A particle in a polyiamond of 18 triangles

·· ·· ▲A ▼B ▲C ▼D ▲E
▼F ▲G ▼H ▲I ▼J ▲K ▼L
▲M ▼N ▲O ▼P ▲Q ▼R ··

These equilateral triangles of side 1 are joined along their common edges. Bound the lowest eigenvalue λ₁ of the continuum −∇² with hard walls. Then enclose the next levels.

Bounds are rounded outwards (lower ones down, upper ones up), and the tabulated levels μ are rounded down. Gaps and ratios come from the printed bounds.

The area is 9√3/2, so Faber–Krahn gives λ₁ ≥ 2.331. Along the three lattice directions, chord lengths ℓ are at most (4, 3, 3) in H, I, J and K; (3, 3, 3) in A, B, C, P, Q and R; (4, 3, 2) in G and L. Each chord costs at least π²/ℓ², |∇ψ|² is 2/3 of the three squared derivatives' sum, and no triangle, listed or not, has a smaller Σ1/ℓ² than the first, so λ₁ ≥ (2π²/3)(1/16 + 1/9 + 1/9) ≥ 1.873.

Crouzeix–Raviart functions are linear on each triangle and match only at edge midpoints. Their lowest level μ obeys μu = 16u − 4s, where s sums u over the other edges of an edge's two triangles. By Collatz–Wielandt, the largest s/u for any positive u on the 21 inner edges bounds μ from below:

edge | u | s | s/u ≤
AB | 29 | 55 + 43 = 98 | 3.380
AH | 55 | 29 + 67 + 89 = 185 | 3.364
BC | 43 | 29 + 40 + 75 = 144 | 3.349
CD | 40 | 43 + 75 + 17 = 135 | 3.375
CJ | 75 | 43 + 40 + 96 + 75 = 254 | 3.387
DE | 17 | 40 + 17 = 57 | 3.353
EL | 17 | 17 + 40 = 57 | 3.353
FG | 34 | 67 + 48 = 115 | 3.383
GH | 67 | 55 + 34 + 48 + 89 = 226 | 3.374
GN | 48 | 34 + 67 + 25 + 36 = 162 | 3.375
HI | 89 | 55 + 67 + 96 + 83 = 301 | 3.383
IJ | 96 | 75 + 89 + 83 + 75 = 322 | 3.355
IP | 83 | 89 + 96 + 49 + 47 = 281 | 3.386
JK | 75 | 75 + 96 + 40 + 42 = 253 | 3.374
KL | 40 | 17 + 75 + 42 = 134 | 3.350
KR | 42 | 75 + 40 + 27 = 142 | 3.381
MN | 25 | 48 + 36 = 84 | 3.360
NO | 36 | 48 + 25 + 49 = 122 | 3.389
OP | 49 | 83 + 36 + 47 = 166 | 3.388
PQ | 47 | 83 + 49 + 27 = 159 | 3.383
QR | 27 | 42 + 47 = 89 | 3.297

So μ ≥ 16 − 4×61/18 = 22/9, from NO. Liu's bound 1/λ₁ ≤ 1/μ + (0.1893h)² allows for what such functions miss on triangles of side h. With h = 1 it gives λ₁ ≥ 2.247. From above, take a continuous piecewise linear ψ with these values on the lattice with h = 1/2, where dots lie on the wall:

             ·   ·   ·   ·   ·
           ·   6   8   7   4   ·
 ·   ·   ·   8  13  13  10   4   ·
   ·   3   8  14  16  13   7   ·
     ·   6  11  14  13   8   ·
   ·   2   5   8   8   6   ·
 ·   ·   ·   ·   ·   ·   ·

With Σψ² = 2205 and Σψψ′ = 5528 over neighbouring pairs, λ₁ ≤ 32(6615 − 5528)/(6615 + 5528) ≤ 2.865. On finer meshes, the same two methods give:

h | edges | μ | lower | upper | gap/upper | time
1/2 | 96 | 2.649 | 2.587 | 2.857 | 9.5% | 10 ms
1/4 | 408 | 2.6936 | 2.677 | 2.754 | 2.8% | 20 ms
1/8 | 1680 | 2.7074 | 2.703 | 2.725 | 0.81% | 50 ms
1/16 | 6816 | 2.71178 | 2.7107 | 2.7170 | 0.23% | 0.7 s (also bounding λ₂ to λ₉)

The finest mesh also proves λ₂ ≥ ρ = 5.66. For a normalized trial state u of energy Λ < ρ and a field σ with div σ = −Λu, let η² = ∫|σ − ∇u|². Lehmann–Goerisch gives 1/λ₁ ≤ 1/Λ + ρη²/(Λ²(ρ − Λ)).

degree | triangles | η² | lower | upper Λ | gap/upper | time
2 | 72 | 0.0076 | 2.705 | 2.720 | 0.55% | 20 ms
4 | 72 | 0.00107 | 2.7124 | 2.7145 | 0.077% | 20 ms
2 | 120, graded | 0.0021 | 2.7118 | 2.7159 | 0.15% | 20 ms
4 | 168, graded | 6.2×10⁻⁶ | 2.713786 | 2.7137983 | 0.00045% | 40 ms

With λ₆ ≥ 14.3 and five trial states of degree 4, the matrix form of the same bound gives:

level | Liu, h = 1/16 | lower | upper | upper over λ₁'s
2 | 5.669 | 5.68159 | 5.68165 | 2.09
3 | 7.868 | 7.88459 | 7.88464 | 2.91
4 | 9.367 | 9.39205 | 9.39218 | 3.46
5 | 12.91 | 12.9587 | 12.9595 | 4.78